A spin-1 Coulomb problem with Weyl spin–orbit coupling, in a Zeeman field

In effective atomic units, H = ½p² + S·p − S_z − 1/r, with spin-1 matrices S. Enclose E, the second level with J_z = L_z + S_z = 1, in the 3D continuum.

Bounds are rounded outwards (lower ones down, upper ones up). Gaps and percentages come from the printed numbers.

Without the attraction, H₀ has the lowest band ½p² − √(p_x² + p_y² + (p_z − 1)²). At its minimum the spin lies along the field, and the energy is E₀ = −1²/2 − 1 = −1.5.

Giving 0.165p² to the attraction puts its second level in this sector, n = 2, at −0.125/0.33. Then the band of H₀ − 0.165p² starts at −1²/1.34 − 1 = −117/67. Together, E ≥ −2.1251.

To prove E ≥ ε, show that H − ε has at most one negative eigenvalue. For a share t of the kinetic energy, write H − ε = [t(p² + λ²)/2 − 1/r] + W. The bracket is diagonal in the Sturmians, which are Coulomb functions with the common exponent λ and ⟨1/r⟩ = 1, here times i^ℓ. Its entries are tλn − 1, with n = radial nodes + ℓ + 1, so only the first few are negative. If W ≥ 0, then W ≥ WP(PWP)⁻¹PW for any projector P (Aronszajn), and with P on a few Sturmians that leaves a finite matrix.

Now P takes all Sturmians with n ≤ N. The upper bound is Rayleigh–Ritz's in the same shells, with its own λ, and both are checked in interval arithmetic.
N | functions | λ | t | lower | upper | gap/binding | seconds, given λ
2 | 4 | 1.4 | 0.28 | −1.97 | −1.12 | 4.7 | 0.009
3 | 10 | 1.4 | 0.22 | −1.86 | −1.41 | 2.5 | 0.01
5 | 31 | 1.2 | 0.18 | −1.740 | −1.620 | 0.66 | 0.01
7 | 64 | 1.2 | 0.15 | −1.697 | −1.668 | 0.16 | 0.02
10 | 136 | 1.2 | 0.14 | −1.6822 | −1.68006 | 0.012 | 0.03
14 | 274 | 1.2 | 0.139 | −1.681022 | −1.680978 | 2.4e-4 | 0.2
20 | 571 | 1.2 | 0.139 | −1.68100002 | −1.68099991 | 6.1e-7 | 0.9
The binding energy obeys 0.18099991 ≤ E₀ − E ≤ 0.18100002, and relative gaps use its lower end. The earlier lower bound falls short of the best upper one by 245% (shared kinetic energy).

Keeping only the lowest angular momenta, at N = 14 and the same λ, with t searched afresh:
max ℓ | its weight in ψ at N = 20 (uncertified) | lower | upper
0 | 0.0542 | −2.17 | −1.12
1 | 0.0930 | −1.95 | −1.47
2 | 0.2401 | −1.82 | −1.601
3 | 0.2737 | −1.755 | −1.640
4 | 0.1855 | −1.727 | −1.654

The best Ritz function's moments (uncertified) are ⟨1/r⟩ ≈ 0.343, ⟨r⟩ ≈ 4.09, ⟨S·p⟩ ≈ −1.10 and ⟨S_z⟩ ≈ 0.958.

Other levels, bounded the same way:
sector | level | lower | upper | level − E ≥ | ≤
J_z = 0 | 1 | −1.75719 | −1.75718 | −0.07620 | −0.07617
J_z = 2 | 1 | −1.69933 | −1.69932 | −0.01834 | −0.01831
J_z = −1 | 1 | −1.60351 | −1.60337 | 0.07748 | 0.07764
J_z = 1 | 1 | −2.14876 | −2.14875 | −0.46777 | −0.46774

Varying the Zeeman field:
Zeeman field | E₀ | binding at least | at most
0 | −0.5 | 0.37779 | 0.37782
0.5 | −1 | 0.21572 | 0.21573
1 | −1.5 | 0.18099 | 0.18101
2 | −2.5 | 0.15746 | 0.15748
4 | −4.5 | 0.14291 | 0.14297